A bulk donor with uniaxial chiral spin–orbit coupling

In effective atomic units, H = ½p² + (σ_xp_x + σ_yp_y) + ½σ_zp_z − 1/r, with Pauli matrices σ. Enclose E, the second level with J_z = L_z + σ_z/2 = 1/2, in the 3D continuum.

Bounds are rounded outwards (lower ones down, upper ones up). Gaps and percentages come from the printed numbers.

Without the attraction, H₀ has the lowest band ½p² − √(p_x² + p_y² + (½p_z)²). Its minimum is at |p| = 1, where the energy is E₀ = −1²/2 = −0.5.

Giving 0.165p² to the attraction puts its second level in this sector, n = 2, at −0.125/0.33. Then the band of H₀ − 0.165p² starts at −1²/1.34 = −50/67. Together, E ≥ −1.1251.

To prove E ≥ ε, show that H − ε has at most one negative eigenvalue. For a share t of the kinetic energy, write H − ε = [t(p² + λ²)/2 − 1/r] + W. The bracket is diagonal in the Sturmians, which are Coulomb functions with the common exponent λ and ⟨1/r⟩ = 1, here times i^ℓ. Its entries are tλn − 1, with n = radial nodes + ℓ + 1, so only the first few are negative. If W ≥ 0, then W ≥ WP(PWP)⁻¹PW for any projector P (Aronszajn), and with P on a few Sturmians that leaves a finite matrix.

Now P takes all Sturmians with n ≤ N. The upper bound is Rayleigh–Ritz's in the same shells, with its own λ, and both are checked in interval arithmetic.
N | functions | λ | t | lower | upper | gap/binding | seconds, given λ
2 | 4 | 1.4 | 0.28 | −0.97 | −0.12 | 3.6 | 0.008
3 | 9 | 1.4 | 0.22 | −0.87 | −0.62 | 1.1 | 0.008
5 | 25 | 1.2 | 0.2 | −0.770 | −0.718 | 0.22 | 0.01
7 | 49 | 1.2 | 0.18 | −0.7422 | −0.7345 | 0.032 | 0.01
10 | 100 | 1.2 | 0.178 | −0.73765 | −0.73731 | 0.0014 | 0.03
14 | 196 | 1.2 | 0.178 | −0.7374901 | −0.7374865 | 1.5e-5 | 0.07
20 | 400 | 1.2 | 0.17 | −0.7374885196 | −0.7374885165 | 1.3e-8 | 0.2
The binding energy obeys 0.2374885165 ≤ E₀ − E ≤ 0.2374885196, and relative gaps use its lower end. The earlier lower bound falls short of the best upper one by 163% (shared kinetic energy).

Keeping only the lowest angular momenta, at N = 14 and the same λ, with t searched afresh:
max ℓ | its weight in ψ at N = 20 (uncertified) | lower | upper
0 | 0.0075 | −1.17 | −0.12
1 | 0.3437 | −0.97 | −0.63
2 | 0.3600 | −0.86 | −0.675
3 | 0.1513 | −0.800 | −0.696
4 | 0.0927 | −0.763 | −0.724

The best Ritz function's moments (uncertified) are ⟨1/r⟩ ≈ 0.422, ⟨r⟩ ≈ 2.95, ⟨σ_xp_x + σ_yp_y⟩ ≈ −0.955, ⟨σ_zp_z⟩ ≈ −0.196 and ⟨σ_z⟩ ≈ 0.0634.

Other levels, bounded the same way:
sector | level | lower | upper | level − E ≥ | ≤
J_z = 3/2 | 1 | −0.86670 | −0.86668 | −0.12922 | −0.12919
J_z = 5/2 | 1 | −0.74936 | −0.74935 | −0.01188 | −0.01186
J_z = 1/2 | 1 | −1.26115 | −1.26114 | −0.52367 | −0.52365

Varying a factor on the coupling:
factor | E₀ | binding at least | at most
0.3 | −0.045 | 0.16695 | 0.16696
0.7 | −0.245 | 0.21677 | 0.21680
1 | −0.5 | 0.23748 | 0.23749
1.4 | −0.98 | 0.25268 | 0.25269